Three bosons in a triple well, in one dimension

Three bosons (ħ = m = 1) move in the continuum on the whole line, in the potential v(x) = −4 exp(−(x + 2)²) − 5 exp(−x²) − 4 exp(−(x − 2)²). They have the Rydberg-dressed repulsion w(r) = 0.5/[1 + (r/2)⁶]. E is the lowest level, and E′ the second level.

Bounds, including those on v and orbital energies, are rounded outwards (lower ones down, upper ones up). Tabulated gaps come from the printed numbers.

Cutting the line at ±6 with Neumann conditions can only lower E, and v ≥ −0.001 outside. With one, two or three particles out there, their repulsion dropped and the rest bounded as below, the energy is at least −7.752 − 0.001 = −7.753, −4.105 − 2 × 0.001 = −4.107 or −3 × 0.001 = −0.003. So a lower bound for |x| < 6 holds on the whole line, up to −7.753.

Inside the cuts, orbitals 1 to 3 have energies of at least −4.105, −3.226, −2.896. Dropping w gives E ≥ −3 × 4.105 = −12.315.

A preliminary trial state gives E ≤ −10.96. Bazley's inequality w ≥ P[P(w + c)⁻¹P]⁻¹P − c holds for any projection P and shift c > 0. If P keeps the orbital products with energy under the cutoff −10.96 + 3c, all others stay at or above −10.96, and a finite matrix gives the bound. Projected singly, the pairs in the orbitals (1,1,1), even or odd under exchange, would trade means for harmonic means:
pair | number | ⟨w⟩ | 1/⟨1/(w + 0.1)⟩ − 0.1
(1,1) even | 3 | 0.464 | 0.429
First order is about −12.315 + 3 × 0.464 ≈ −10.923. The cutoff −10.66 keeps three states and gives −11.011. The best trial state's main configurations in the first eight orbitals have these uncertified weights.
orbitals | energy | in that matrix's lowest state | in the best trial state
(1,1,1) | −3 × 4.105 = −12.315 | 0.9228 | 0.9533
(1,1,3) | −2 × 4.105 − 2.896 = −11.106 | 0.0772 | 0.0397
(1,2,2) | −4.105 − 2 × 3.226 = −10.557 | left out | 0.0066
all others | – | under 0.0005 | 0.0004

Rayleigh–Ritz with walls at ±6 gives upper bounds, and gaps are relative to w's effect, 1.35.
c | cutoff | Neumann states | lower | upper | gap | time
0.1 | −10.66 | 3 | −11.011 | −10.951 | 4.4% | 30 ms
0.5 | −9.46 | 8 | −10.9686 | −10.9610 | 0.56% | 30 ms
1 | −7.96 | 20 | −10.9640 | −10.9617 | 0.17% | 30 ms
2 | −4.96 | 71 | −10.96259 | −10.96220 | 0.029% | 30 ms
3 | −1.96 | 182 | −10.962335 | −10.962286 | 0.0036% | 40 ms
7 | 10.04 | 1098 | −10.9622979 | −10.9622949 | 0.00022% | 0.54 s
At the fixed cutoff −1.96, c = 0.15 gives −10.962827, c = 1.5 gives −10.962378, c = 3 gives −10.962335 and c = 3.3 gives only the omitted states' −1.96 − 3 × 3.3 = −11.86. Altogether −10.9622979 ≤ E ≤ −10.9622949. Even without w, the enclosures of the orbital energies would leave a gap of 1.4×10⁻⁶.

The same method encloses the other states.
state | bound without w (inside the cuts) | main orbitals and weight | lower | upper | minus E
second level | −11.436 | (1,1,2), 96% | −10.2746763 | −10.2746717 | [0.6876186, 0.6876262]
third level | −11.106 | (1,1,3), 82% | −10.1106459 | −10.1106401 | [0.8516490, 0.8516578]

Other repulsions give:
w | E | E′ − E
0.05/[1 + (r/2)⁶] | [−12.17327, −12.17326] | [0.86083, 0.86085]
0.125/[1 + (r/2)⁶] | [−11.96619, −11.96617] | [0.83323, 0.83327]
0.25/[1 + (r/2)⁶] | [−11.62481, −11.62479] | [0.78545, 0.78549]
0.75/[1 + (r/2)⁶] | [−10.34531, −10.34527] | [0.60294, 0.60303]